What an optimal P, Q and G certificate looks like

Example 1: nitrogen difluoride with its F1–N–F3 angle at 145°, in 6-31G*

Nitrogen difluoride (F₂N, SMILES F[N]F, with its heavy atoms numbered from the left), with its F1–N–F3 angle set to 145°. Its nuclei are fixed at these points, in Å:
F1 0 −1.271 0.112
N 0 0 −0.289
F3 0 1.271 0.112
We keep 19 electrons in 39 localized ROHF/6-31G* orbitals of the doublet, and freeze 6 core electrons. Filled in Hartree–Fock: 1 = s(F1), 2 = px(F1), 3 = p(F1), 4 = σ(F1–N), 5 = sp(N), 6 = σ(N–F3), 7 = s(F3), 8 = px(F3), 9 = p(F3). Half filled: 10 = px(N). Empty: 11 = σ*(F1–N), 12 = σ*(N–F3). Outer (empty, and beyond the valence shells): 13–21 = s, px, py, pz, dxy, dyz, dz², dxz, dx²−y² on F1; 22–30 = s, px, py, pz, dxy, dyz, dz², dxz, dx²−y² on N; 31–39 = s, px, py, pz, dxy, dyz, dz², dxz, dx²−y² on F3.

H is the Hamiltonian in these orbitals, defined by its integrals rounded to doubles, and E₀ is its lowest doublet energy, in this finite basis and not the continuum. Energies are in millihartree, measured from the Hartree–Fock energy, rounded to −253.04772 hartree. Hartree–Fock means the solution that our iterations reach, which need not be the lowest. Bounds are proved, rounding errors included, and other numbers are only computed. The bounds are rounded outwards, and the windows between them come from the printed numbers. A solve can stop short of its optimum, usually by under 0.1 millihartree, so two solves of the same program can differ slightly.

A lower bound L comes from a semidefinite program that writes H − L as a sum of squares, plus terms that vanish at this electron number and spin. The P, Q and G conditions supply the squares O†O in which O is a sum of terms a_p a_q (P), of terms a†_p a†_q (Q), or of terms a†_p a_q and a constant (G). We take the state with S_z = S.

An upper bound comes from a trial state, for which we try two or more choices of orbitals and starting point, suggested by a rough solve of a larger program that also has squares of cubic operators, and keep the most promising. Apart from the bound, we compute the state's second-order perturbation correction, from a random sample of its terms if there are too many to sum.

A selected-CI trial state of about 500,000 determinants in localized orbitals gives E₀ ≤ −503.6, and second-order perturbation theory would lower its energy by 19.0. P, Q and G give E₀ ≥ −683.0, so the window between the bounds is 179.4 wide.

Each condition splits into blocks by the spin of O. Orbitals are numbered as above, with their spins. Every term of G has its Hartree–Fock mean subtracted. A block's weight is the sum of its squared coefficients, its rank counts its orthogonal squares that weigh over 1 millihartree, and its slack is the mean of its squares in the trial state. The slacks add up to the window, apart from rounding.
block | rank | weight | slack
same-spin P | 641 | 64000 | 13.50
opposite-spin P | 774 | 73000 | 30.89
same-spin Q | 24 | 680 | 2.85
opposite-spin Q | 45 | 4600 | 12.37
spin-conserving G | 472 | 96000 | 99.59
spin-flip G | 355 | 26000 | 20.17

Let Z be a block's Gram matrix, so that its squares sum to Σ Z_AB A†B over its terms A and B. A term's weight is Z_AA. Completing the square on A splits off Z_AA O†O, with O = Σ_B (Z_AB/Z_AA) B. The bound is tight only if O nearly annihilates the ground state. If Hartree–Fock dominates that state, O is built mostly of terms that annihilate Hartree–Fock, and uses the other terms X to cancel what correlation leaves. If X is nearly orthogonal to the rest of those, its best coefficient is about −Σ_B c_B ⟨X†B⟩/⟨X†X⟩, where the c_B are the coefficients of the terms that annihilate Hartree–Fock. Below, means are in the trial state, in thousandths.

Same-spin P. Here are some of its heaviest terms.
term | orbitals | weight
a26↑ a10↑ | outer dxy(N) and px(N) | 450
a29↑ a10↑ | outer dxz(N) and px(N) | 430
a37↓ a9↓ | outer dz²(F3) and p(F3) | 430
a37↑ a9↑ | outer dz²(F3) and p(F3) | 410
a30↑ a10↑ | outer dx²−y²(N) and px(N) | 400
a16↓ a3↓ | outer pz(F1) and p(F1) | 390
a36↓ a9↓ | outer dyz(F3) and p(F3) | 390
a38↓ a9↓ | outer dxz(F3) and p(F3) | 380

Complete the square on a26↑ a10↑. Its largest terms are these.
term B | orbitals | coefficient | ⟨B†B⟩
a26↑ a10↑ | outer dxy(N) and px(N) | 1.00 | 1.0
a30↑ a6↑ | outer dx²−y²(N) and σ(N–F3) | 0.23 | 1.9
a30↑ a4↑ | outer dx²−y²(N) and σ(F1–N) | −0.23 | 1.9
a26↑ a8↑ | outer dxy(N) and px(F3) | 0.19 | 2.1
a26↑ a2↑ | outer dxy(N) and px(F1) | 0.19 | 2.1
a28↑ a4↑ | outer dz²(N) and σ(F1–N) | 0.13 | 1.7
a28↑ a6↑ | outer dz²(N) and σ(N–F3) | −0.13 | 1.7
a22↑ a4↑ | outer s(N) and σ(F1–N) | 0.10 | 2.9
With only the terms that annihilate Hartree–Fock, ⟨O†O⟩ would be 0.54. With all its terms it is 0.53.

Opposite-spin P. Here are some of its heaviest terms.
term | orbitals | weight
a30↑ a30↓ | outer dx²−y²(N) | 340
a27↑ a27↓ | outer dyz(N) | 320
a26↑ a26↓ | outer dxy(N) | 310
a39↑ a39↓ | outer dx²−y²(F3) | 310
a18↑ a18↓ | outer dyz(F1) | 310
a28↑ a28↓ | outer dz²(N) | 310
a29↑ a29↓ | outer dxz(N) | 290
a37↑ a37↓ | outer dz²(F3) | 290

Complete the square on a30↑ a30↓. The largest term of O that doesn't annihilate Hartree–Fock is X = a5↑ a5↓, for sp(N), with ⟨X†X⟩ = 971. The largest that do are these.
term B | orbitals | coefficient | ⟨B†B⟩ | ⟨X†B⟩
a30↑ a30↓ | outer dx²−y²(N) | 1.00 | 0.18 | −9
a26↑ a26↓ | outer dxy(N) | 0.60 | 0.20 | −8
a29↑ a29↓ | outer dxz(N) | 0.30 | 0.40 | −16
a27↑ a27↓ | outer dyz(N) | 0.27 | 0.25 | −13
a28↑ a28↓ | outer dz²(N) | 0.17 | 0.36 | −16
a11↑ a11↓ | σ*(F1–N) | 0.12 | 14.6 | −35
a12↑ a12↓ | σ*(N–F3) | 0.12 | 14.6 | −35
These suggest −(−1.00·9 − 0.60·8 − 0.30·16 − 0.27·13 − 0.17·16 − 0.12·35 − 0.12·35)/971 = 0.034 for the coefficient of X, and the certificate has 0.082.
With only the terms that annihilate Hartree–Fock, ⟨O†O⟩ would be 3.3. With all its terms it is 3.1.

Complete the square on a37↑ a37↓. The largest term of O that doesn't annihilate Hartree–Fock is X = a7↑ a7↓, for s(F3), with ⟨X†X⟩ = 987. The largest that do are these.
term B | orbitals | coefficient | ⟨B†B⟩ | ⟨X†B⟩
a37↑ a37↓ | outer dz²(F3) | 1.00 | 0.56 | −7
a36↑ a36↓ | outer dyz(F3) | 0.75 | 0.44 | −9
a38↑ a38↓ | outer dxz(F3) | 0.75 | 0.59 | −7
a34↑ a34↓ | outer pz(F3) | 0.25 | 1.7 | −8
a39↑ a39↓ | outer dx²−y²(F3) | 0.17 | 0.42 | −9
These suggest −(−1.00·7 − 0.75·9 − 0.75·7 − 0.25·8 − 0.17·9)/987 = 0.023 for the coefficient of X, and the certificate has 0.093.
With only the terms that annihilate Hartree–Fock, ⟨O†O⟩ would be 6.2. With all its terms it is 5.7.

Same-spin Q. Here are some of its heaviest terms.
term | orbitals | weight
a†11↑ a†4↑ | σ*(F1–N) and σ(F1–N) | 91
a†11↓ a†4↓ | σ*(F1–N) and σ(F1–N) | 55
a†10↓ a†2↓ | px(N) and px(F1) | 18
a†9↓ a†8↓ | p(F3) and px(F3) | 16
a†9↑ a†8↑ | p(F3) and px(F3) | 11
a†7↓ a†1↓ | s(F3) and s(F1) | 11

Complete the square on a†11↑ a†4↑. The largest term of O that doesn't annihilate Hartree–Fock is X = a†15↑ a†11↑, for outer py(F1) and σ*(F1–N), with ⟨X†X⟩ = 965. The largest that do are these.
term B | orbitals | coefficient | ⟨B†B⟩ | ⟨X†B⟩
a†11↑ a†4↑ | σ*(F1–N) and σ(F1–N) | 1.00 | 6.1 | −9
a†12↑ a†4↑ | σ*(N–F3) and σ(F1–N) | −0.26 | 23.0 | 0
a†12↑ a†3↑ | σ*(N–F3) and p(F1) | −0.22 | 9.7 | 0
a†11↑ a†3↑ | σ*(F1–N) and p(F1) | 0.19 | 11.1 | 0
a†13↑ a†1↑ | outer s(F1) and s(F1) | −0.18 | 5.4 | 0
a†21↑ a†1↑ | outer dx²−y²(F1) and s(F1) | −0.15 | 7.4 | 0
a†15↑ a†4↑ | outer py(F1) and σ(F1–N) | −0.15 | 23.3 | 7
These suggest −(−1.00·9 − 0.15·7)/965 = 0.010 for the coefficient of X, and the certificate has 0.013.
With only the terms that annihilate Hartree–Fock, ⟨O†O⟩ would be 6.0. With all its terms it is 5.9.

Opposite-spin Q. Here are some of its heaviest terms.
term | orbitals | weight
a†7↑ a†7↓ | s(F3) | 340
a†6↑ a†6↓ | σ(N–F3) | 220
a†2↑ a†2↓ | px(F1) | 190
a†9↑ a†9↓ | p(F3) | 180
a†5↑ a†5↓ | sp(N) | 150
a†1↑ a†2↓ | s(F1) and px(F1) | 120
a†7↑ a†9↓ | s(F3) and p(F3) | 120
a†3↑ a†1↓ | p(F1) and s(F1) | 110

Complete the square on a†7↑ a†7↓. The largest term of O that doesn't annihilate Hartree–Fock is X = a†12↑ a†12↓, for σ*(N–F3), with ⟨X†X⟩ = 954. The largest that do are these.
term B | orbitals | coefficient | ⟨B†B⟩ | ⟨X†B⟩
a†7↑ a†7↓ | s(F3) | 1.00 | 2.2 | −18
a†9↑ a†9↓ | p(F3) | 0.43 | 3.7 | −14
a†8↑ a†8↓ | px(F3) | 0.41 | 3.5 | −14
a†6↑ a†6↓ | σ(N–F3) | 0.18 | 11.9 | −93
a†12↑ a†6↓ | σ*(N–F3) and σ(N–F3) | −0.10 | 11.9 | 12
a†6↑ a†12↓ | σ(N–F3) and σ*(N–F3) | −0.09 | 12.7 | −7
a†10↑ a†8↓ | px(N) and px(F3) | −0.08 | 1.2 | −4
a†31↑ a†7↓ | outer s(F3) and s(F3) | −0.07 | 7.1 | 0
These suggest −(−1.00·18 − 0.43·14 − 0.41·14 − 0.18·93 − 0.10·12 + 0.09·7 + 0.08·4)/954 = 0.049 for the coefficient of X, and the certificate has 0.069.
With only the terms that annihilate Hartree–Fock, ⟨O†O⟩ would be 8.8. With all its terms it is 4.8.

Spin-conserving G. Here are some of its heaviest terms.
term | orbitals | weight
a†7↓ a31↓ | outer s(F3) → s(F3) | 530
a†7↑ a31↑ | outer s(F3) → s(F3) | 500
a†9↓ a37↓ | outer dz²(F3) → p(F3) | 500
a†9↑ a37↑ | outer dz²(F3) → p(F3) | 490
a†8↑ a32↑ | outer px(F3) → px(F3) | 480
a†10↑ a26↑ | outer dxy(N) → px(N) | 460
a†10↑ a29↑ | outer dxz(N) → px(N) | 460
a†8↓ a32↓ | outer px(F3) → px(F3) | 450

Complete the square on a†7↓ a31↓. The largest term of O that doesn't annihilate Hartree–Fock is X = a†34↑ a9↑, for p(F3) → outer pz(F3), with ⟨X†X⟩ = 987. The largest that do are these.
term B | orbitals | coefficient | ⟨B†B⟩ | ⟨X†B⟩
a†7↓ a31↓ | outer s(F3) → s(F3) | 1.00 | 2.3 | −20
a†7↑ a31↑ | outer s(F3) → s(F3) | 0.79 | 2.3 | −11
a†9↓ a34↓ | outer pz(F3) → p(F3) | 0.57 | 5.4 | −39
a†8↓ a32↓ | outer px(F3) → px(F3) | 0.54 | 5.1 | −26
a†9↑ a34↑ | outer pz(F3) → p(F3) | 0.43 | 5.4 | 0
a†8↑ a32↑ | outer px(F3) → px(F3) | 0.42 | 5.4 | −20
These suggest −(−1.00·20 − 0.79·11 − 0.57·39 − 0.54·26 − 0.42·20)/987 = 0.074 for the coefficient of X, and the certificate has 0.114.
With only the terms that annihilate Hartree–Fock, ⟨O†O⟩ would be 79.0. With all its terms it is 5.0.

Complete the square on a†10↑ a29↑. The largest term of O that doesn't annihilate Hartree–Fock is X = a†29↑ a10↑, for px(N) → outer dxz(N), with ⟨X†X⟩ = 984. The largest that do are these.
term B | orbitals | coefficient | ⟨B†B⟩ | ⟨X†B⟩
a†10↑ a29↑ | outer dxz(N) → px(N) | 1.00 | 1.0 | 0
a†5↑ a28↑ | outer dz²(N) → sp(N) | −0.53 | 0.82 | 10
a†6↑ a28↑ | outer dz²(N) → σ(N–F3) | 0.32 | 0.33 | −6
a†4↑ a28↑ | outer dz²(N) → σ(F1–N) | 0.32 | 0.33 | −6
a†5↓ a28↓ | outer dz²(N) → sp(N) | −0.32 | 0.76 | 7
a†10↓ a29↓ | outer dxz(N) → px(N) | 0.31 | 0.96 | −1
a†4↑ a27↑ | outer dyz(N) → σ(F1–N) | −0.25 | 0.46 | 4
These suggest −(−0.53·10 − 0.32·6 − 0.32·6 − 0.32·7 − 0.31·1 − 0.25·4)/984 = 0.013 for the coefficient of X, and the certificate has 0.041.
With only the terms that annihilate Hartree–Fock, ⟨O†O⟩ would be 8.9. With all its terms it is 4.8.

Spin-flip G. Here are some of its heaviest terms.
term | orbitals | weight
a†9↑ a37↓ | outer dz²(F3) → p(F3) | 190
a†3↓ a19↑ | outer dz²(F1) → p(F1) | 180
a†8↑ a38↓ | outer dxz(F3) → px(F3) | 170
a†3↑ a18↓ | outer dyz(F1) → p(F1) | 160
a†3↑ a20↓ | outer dxz(F1) → p(F1) | 160
a†3↓ a20↑ | outer dxz(F1) → p(F1) | 160
a†8↑ a35↓ | outer dxy(F3) → px(F3) | 160
a†3↓ a18↑ | outer dyz(F1) → p(F1) | 160

Complete the square on a†9↑ a37↓. The largest term of O that doesn't annihilate Hartree–Fock is X = a†37↑ a9↓, for p(F3) → outer dz²(F3), with ⟨X†X⟩ = 986. The largest that do are these.
term B | orbitals | coefficient | ⟨B†B⟩ | ⟨X†B⟩
a†9↑ a37↓ | outer dz²(F3) → p(F3) | 1.00 | 0.52 | 21
a†8↑ a38↓ | outer dxz(F3) → px(F3) | 0.87 | 0.44 | −4
a†6↑ a36↓ | outer dyz(F3) → σ(N–F3) | −0.60 | 0.22 | 2
a†7↑ a36↓ | outer dyz(F3) → s(F3) | 0.28 | 0.33 | −1
a†12↑ a36↓ | outer dyz(F3) → σ*(N–F3) | 0.18 | 1.5 | 0
a†10↑ a38↓ | outer dxz(F3) → px(N) | −0.17 | 0.056 | 1
a†7↑ a34↓ | outer pz(F3) → s(F3) | −0.15 | 0.73 | 0
These suggest −(1.00·21 − 0.87·4 − 0.60·2 − 0.28·1 − 0.17·1)/986 = −0.016 for the coefficient of X, and the certificate has −0.027.
With only the terms that annihilate Hartree–Fock, ⟨O†O⟩ would be 0.81. With all its terms it is 0.78.

Complete the square on a†3↑ a18↓. The largest term of O that doesn't annihilate Hartree–Fock is X = a†11↑ a1↓, for s(F1) → σ*(F1–N), with ⟨X†X⟩ = 962. The largest that do are these.
term B | orbitals | coefficient | ⟨B†B⟩ | ⟨X†B⟩
a†3↑ a18↓ | outer dyz(F1) → p(F1) | 1.00 | 0.44 | 4
a†2↑ a17↓ | outer dxy(F1) → px(F1) | 0.75 | 0.41 | 4
a†4↑ a21↓ | outer dx²−y²(F1) → σ(F1–N) | −0.60 | 0.21 | −3
a†4↑ a19↓ | outer dz²(F1) → σ(F1–N) | −0.48 | 0.19 | −2
a†1↑ a21↓ | outer dx²−y²(F1) → s(F1) | 0.31 | 0.29 | 7
a†1↑ a19↓ | outer dz²(F1) → s(F1) | 0.27 | 0.18 | 4
a†11↑ a21↓ | outer dx²−y²(F1) → σ*(F1–N) | −0.21 | 1.3 | −3
These suggest −(1.00·4 + 0.75·4 + 0.60·3 + 0.48·2 + 0.31·7 + 0.27·4 + 0.21·3)/962 = −0.014 for the coefficient of X, and the certificate has −0.045.
With only the terms that annihilate Hartree–Fock, ⟨O†O⟩ would be 1.3. With all its terms it is 1.7.

Example 2: PCl at 1.97 Å (triplet), in 6-31G*

The definitions and methods carry over from above, with every symbol now referring to this example.

PCl, with its nuclei 1.97 Å apart along z. We keep 12 electrons in 26 localized ROHF/6-31G* orbitals of the triplet, and freeze 20 core electrons. Filled in Hartree–Fock: 1 = s(P), 2 = σ(P–Cl), 3 = s(Cl), 4 = px(Cl), 5 = py(Cl). Half filled: 6 = px(P), 7 = py(P). Empty: 8 = σ*(P–Cl). Outer (empty, and beyond the valence shells): 9–17 = s, px, py, pz, dxy, dyz, dz², dxz, dx²−y² on P; 18–26 = s, px, py, pz, dxy, dyz, dz², dxz, dx²−y² on Cl.

H is the Hamiltonian in these orbitals, defined by its integrals rounded to doubles, and E₀ is its lowest triplet energy, in this finite basis and not the continuum. Energies are in millihartree, measured from the Hartree–Fock energy, rounded to −800.18630 hartree.

A selected-CI trial state of about 500,000 determinants in localized orbitals gives E₀ ≤ −232.4, and second-order perturbation theory would lower its energy by 2.8. P, Q and G give E₀ ≥ −309.4, so the window between the bounds is 77.0 wide.

block | rank | weight | slack
same-spin P | 301 | 22000 | 8.21
opposite-spin P | 348 | 25000 | 16.87
same-spin Q | 2 | 10 | 0.01
opposite-spin Q | 14 | 1300 | 4.95
spin-conserving G | 184 | 30000 | 37.41
spin-flip G | 141 | 7300 | 9.39

Same-spin P. Here are some of its heaviest terms.
term | orbitals | weight
a13↓ a1↓ | outer dxy(P) and s(P) | 290
a14↓ a1↓ | outer dyz(P) and s(P) | 270
a15↓ a1↓ | outer dz²(P) and s(P) | 250
a17↑ a7↑ | outer dx²−y²(P) and py(P) | 220
a17↓ a13↓ | outer dx²−y²(P) and outer dxy(P) | 190
a26↓ a22↓ | outer dx²−y²(Cl) and outer dxy(Cl) | 190
a12↓ a1↓ | outer pz(P) and s(P) | 190
a23↓ a5↓ | outer dyz(Cl) and py(Cl) | 180

Complete the square on a13↓ a1↓. Its largest terms are these.
term B | orbitals | coefficient | ⟨B†B⟩
a13↓ a1↓ | outer dxy(P) and s(P) | 1.00 | 0.30
a11↓ a4↓ | outer py(P) and px(Cl) | −0.12 | 1.2
a10↓ a5↓ | outer px(P) and py(Cl) | −0.12 | 1.2
a10↓ a7↓ | outer px(P) and py(P) | −0.11 | 0.010
a11↓ a6↓ | outer py(P) and px(P) | −0.11 | 0.010
a13↓ a2↓ | outer dxy(P) and σ(P–Cl) | 0.11 | 0.95
a13↓ a3↓ | outer dxy(P) and s(Cl) | −0.08 | 0.99
With only the terms that annihilate Hartree–Fock, ⟨O†O⟩ would be 0.09. With all its terms it is 0.09.

Complete the square on a15↓ a1↓. The largest term of O that doesn't annihilate Hartree–Fock is X = a2↓ a1↓, for σ(P–Cl) and s(P), with ⟨X†X⟩ = 946. The largest that do are these.
term B | orbitals | coefficient | ⟨B†B⟩ | ⟨X†B⟩
a15↓ a1↓ | outer dz²(P) and s(P) | 1.00 | 1.5 | −8
a12↓ a1↓ | outer pz(P) and s(P) | 0.34 | 1.0 | 3
a9↓ a1↓ | outer s(P) and s(P) | 0.20 | 0.31 | 1
a12↓ a2↓ | outer pz(P) and σ(P–Cl) | −0.20 | 1.1 | 9
a8↓ a2↓ | σ*(P–Cl) and σ(P–Cl) | 0.18 | 11.2 | 13
a8↓ a1↓ | σ*(P–Cl) and s(P) | −0.18 | 13.0 | −12
These suggest −(−1.00·8 + 0.34·3 + 0.20·1 − 0.20·9 + 0.18·13 + 0.18·12)/946 = 0.004 for the coefficient of X, and the certificate has 0.005.
With only the terms that annihilate Hartree–Fock, ⟨O†O⟩ would be 0.21. With all its terms it is 0.23.

Opposite-spin P. Here are some of its heaviest terms.
term | orbitals | weight
a17↑ a17↓ | outer dx²−y²(P) | 230
a24↑ a24↓ | outer dz²(Cl) | 210
a23↑ a23↓ | outer dyz(Cl) | 210
a26↑ a26↓ | outer dx²−y²(Cl) | 190
a15↑ a15↓ | outer dz²(P) | 190
a18↑ a18↓ | outer s(Cl) | 170
a16↑ a16↓ | outer dxz(P) | 170
a15↑ a1↓ | outer dz²(P) and s(P) | 160

Complete the square on a17↑ a17↓. The largest term of O that doesn't annihilate Hartree–Fock is X = a1↑ a1↓, for s(P), with ⟨X†X⟩ = 960. The largest that do are these.
term B | orbitals | coefficient | ⟨B†B⟩ | ⟨X†B⟩
a17↑ a17↓ | outer dx²−y²(P) | 1.00 | 0.62 | −21
a13↑ a13↓ | outer dxy(P) | 0.50 | 0.62 | −21
a16↑ a16↓ | outer dxz(P) | 0.27 | 0.58 | −20
a14↑ a14↓ | outer dyz(P) | 0.27 | 0.58 | −20
a15↑ a15↓ | outer dz²(P) | 0.18 | 0.65 | −20
a1↑ a15↓ | s(P) and outer dz²(P) | −0.16 | 2.5 | 29
a7↑ a7↓ | py(P) | 0.14 | 11.9 | 0
a6↑ a6↓ | px(P) | 0.14 | 11.9 | 0
These suggest −(−1.00·21 − 0.50·21 − 0.27·20 − 0.27·20 − 0.18·20 − 0.16·29)/960 = 0.053 for the coefficient of X, and the certificate has 0.110.
With only the terms that annihilate Hartree–Fock, ⟨O†O⟩ would be 5.5. With all its terms it is 1.9.

Complete the square on a15↑ a1↓. The largest term of O that doesn't annihilate Hartree–Fock is X = a1↑ a1↓, for s(P), with ⟨X†X⟩ = 960. The largest that do are these.
term B | orbitals | coefficient | ⟨B†B⟩ | ⟨X†B⟩
a15↑ a1↓ | outer dz²(P) and s(P) | 1.00 | 2.3 | −20
a12↑ a1↓ | outer pz(P) and s(P) | 0.44 | 1.2 | 8
a6↑ a16↓ | px(P) and outer dxz(P) | −0.25 | 1.6 | 0
a7↑ a14↓ | py(P) and outer dyz(P) | −0.25 | 1.6 | 0
a6↑ a10↓ | px(P) and outer px(P) | −0.21 | 0.72 | 0
a7↑ a11↓ | py(P) and outer py(P) | −0.21 | 0.72 | 0
a1↑ a15↓ | s(P) and outer dz²(P) | −0.15 | 2.5 | 29
a12↑ a2↓ | outer pz(P) and σ(P–Cl) | −0.15 | 1.6 | 0
These suggest −(−1.00·20 + 0.44·8 − 0.15·29)/960 = 0.022 for the coefficient of X, and the certificate has 0.033.
With only the terms that annihilate Hartree–Fock, ⟨O†O⟩ would be 1.2. With all its terms it is 0.46.

Opposite-spin Q. Here are some of its heaviest terms.
term | orbitals | weight
a†3↑ a†3↓ | s(Cl) | 250
a†2↑ a†2↓ | σ(P–Cl) | 160
a†4↑ a†4↓ | px(Cl) | 96
a†1↑ a†1↓ | s(P) | 94
a†3↑ a†4↓ | s(Cl) and px(Cl) | 71
a†5↑ a†3↓ | py(Cl) and s(Cl) | 53
a†2↑ a†4↓ | σ(P–Cl) and px(Cl) | 42
a†5↑ a†2↓ | py(Cl) and σ(P–Cl) | 32

Complete the square on a†3↑ a†3↓. The largest term of O that doesn't annihilate Hartree–Fock is X = a†22↑ a†22↓, for outer dxy(Cl), with ⟨X†X⟩ = 990. The largest that do are these.
term B | orbitals | coefficient | ⟨B†B⟩ | ⟨X†B⟩
a†3↑ a†3↓ | s(Cl) | 1.00 | 4.6 | −15
a†5↑ a†5↓ | py(Cl) | 0.36 | 5.8 | −28
a†4↑ a†4↓ | px(Cl) | 0.36 | 5.8 | −28
a†2↑ a†2↓ | σ(P–Cl) | 0.17 | 7.3 | −3
a†2↑ a†3↓ | σ(P–Cl) and s(Cl) | 0.12 | 1.5 | −4
These suggest −(−1.00·15 − 0.36·28 − 0.36·28 − 0.17·3 − 0.12·4)/990 = 0.037 for the coefficient of X, and the certificate has 0.073.
With only the terms that annihilate Hartree–Fock, ⟨O†O⟩ would be 12.7. With all its terms it is 6.3.

Spin-conserving G. Here are some of its heaviest terms.
term | orbitals | weight
a†1↓ a13↓ | outer dxy(P) → s(P) | 340
a†1↓ a14↓ | outer dyz(P) → s(P) | 330
a†1↓ a15↓ | outer dz²(P) → s(P) | 310
a†7↑ a17↑ | outer dx²−y²(P) → py(P) | 250
a†5↑ a26↑ | outer dx²−y²(Cl) → py(Cl) | 220
a†2↓ a24↓ | outer dz²(Cl) → σ(P–Cl) | 210
a†3↓ a18↓ | outer s(Cl) → s(Cl) | 210
a†2↓ a15↓ | outer dz²(P) → σ(P–Cl) | 210

Complete the square on a†1↓ a13↓. The largest term of O that doesn't annihilate Hartree–Fock is X = a†13↑ a1↑, for s(P) → outer dxy(P), with ⟨X†X⟩ = 977. The largest that do are these.
term B | orbitals | coefficient | ⟨B†B⟩ | ⟨X†B⟩
a†1↓ a13↓ | outer dxy(P) → s(P) | 1.00 | 0.70 | −21
a†2↓ a13↓ | outer dxy(P) → σ(P–Cl) | 0.18 | 0.051 | −1
a†1↑ a13↑ | outer dxy(P) → s(P) | 0.11 | 0.76 | 0
a†3↓ a13↓ | outer dxy(P) → s(Cl) | −0.09 | 0.016 | 1
a†15↑ a13↑ | outer dxy(P) → outer dz²(P) | −0.07 | 7.8 | 0
These suggest −(−1.00·21 − 0.18·1 − 0.09·1)/977 = 0.022 for the coefficient of X, and the certificate has 0.039.
With only the terms that annihilate Hartree–Fock, ⟨O†O⟩ would be 0.71. With all its terms it is 0.62.

Complete the square on a†2↓ a15↓. The largest term of O that doesn't annihilate Hartree–Fock is X = a†8↑ a2↑, for σ(P–Cl) → σ*(P–Cl), with ⟨X†X⟩ = 966. The largest that do are these.
term B | orbitals | coefficient | ⟨B†B⟩ | ⟨X†B⟩
a†2↓ a15↓ | outer dz²(P) → σ(P–Cl) | 1.00 | 1.2 | −12
a†2↑ a15↑ | outer dz²(P) → σ(P–Cl) | 0.49 | 1.5 | 0
a†2↓ a8↓ | σ*(P–Cl) → σ(P–Cl) | 0.49 | 9.5 | −58
a†1↓ a8↓ | σ*(P–Cl) → s(P) | 0.35 | 7.7 | 18
a†4↓ a16↓ | outer dxz(P) → px(Cl) | 0.33 | 0.66 | −9
a†5↓ a14↓ | outer dyz(P) → py(Cl) | 0.33 | 0.66 | −9
a†2↑ a8↑ | σ*(P–Cl) → σ(P–Cl) | 0.32 | 11.0 | 0
a†1↓ a12↓ | outer pz(P) → s(P) | −0.26 | 0.95 | −2
These suggest −(−1.00·12 − 0.49·58 + 0.35·18 − 0.33·9 − 0.33·9 + 0.26·2)/966 = 0.041 for the coefficient of X, and the certificate has 0.079.
With only the terms that annihilate Hartree–Fock, ⟨O†O⟩ would be 25.9. With all its terms it is 4.7.

Spin-flip G. Here are some of its heaviest terms.
term | orbitals | weight
a†1↓ a15↑ | outer dz²(P) → s(P) | 130
a†1↑ a1↓ | s(P) | 130
a†3↑ a3↓ | s(Cl) | 100
a†13↑ a13↓ | outer dxy(P) | 94
a†1↓ a13↑ | outer dxy(P) → s(P) | 89
a†4↑ a22↓ | outer dxy(Cl) → px(Cl) | 70
a†1↓ a12↑ | outer pz(P) → s(P) | 64
a†2↑ a15↓ | outer dz²(P) → σ(P–Cl) | 64

Complete the square on a†1↓ a15↑. The largest term of O that doesn't annihilate Hartree–Fock is X = a†8↓ a1↑, for s(P) → σ*(P–Cl), with ⟨X†X⟩ = 968. The largest that do are these.
term B | orbitals | coefficient | ⟨B†B⟩ | ⟨X†B⟩
a†1↓ a15↑ | outer dz²(P) → s(P) | 1.00 | 2.9 | −23
a†1↓ a12↑ | outer pz(P) → s(P) | 0.35 | 0.71 | −5
a†1↓ a8↑ | σ*(P–Cl) → s(P) | −0.15 | 5.9 | 49
a†8↓ a12↑ | outer pz(P) → σ*(P–Cl) | 0.10 | 1.7 | 8
a†2↓ a8↑ | σ*(P–Cl) → σ(P–Cl) | −0.10 | 6.5 | −17
a†5↓ a14↑ | outer dyz(P) → py(Cl) | −0.08 | 0.34 | 3
a†4↓ a16↑ | outer dxz(P) → px(Cl) | −0.08 | 0.34 | 3
a†2↓ a12↑ | outer pz(P) → σ(P–Cl) | −0.08 | 0.34 | 1
These suggest −(−1.00·23 − 0.35·5 − 0.15·49 + 0.10·8 + 0.10·17 − 0.08·3 − 0.08·3 − 0.08·1)/968 = 0.031 for the coefficient of X, and the certificate has 0.036.
With only the terms that annihilate Hartree–Fock, ⟨O†O⟩ would be 3.8. With all its terms it is 0.75.

Complete the square on a†1↑ a1↓. The largest term of O that doesn't annihilate Hartree–Fock is X = a†8↑ a1↓, for s(P) → σ*(P–Cl), with ⟨X†X⟩ = 948. The largest that do are these.
term B | orbitals | coefficient | ⟨B†B⟩ | ⟨X†B⟩
a†1↑ a1↓ | s(P) | 1.00 | 5.7 | −26
a†9↑ a9↓ | outer s(P) | 0.53 | 2.4 | 0
a†17↑ a17↓ | outer dx²−y²(P) | −0.41 | 0.39 | 0
a†13↑ a13↓ | outer dxy(P) | −0.41 | 0.39 | 0
a†9↑ a12↓ | outer pz(P) → outer s(P) | −0.25 | 1.7 | 0
These suggest −(−1.00·26)/948 = 0.027 for the coefficient of X, and the certificate has 0.047.
With only the terms that annihilate Hartree–Fock, ⟨O†O⟩ would be 4.3. With all its terms it is 2.6.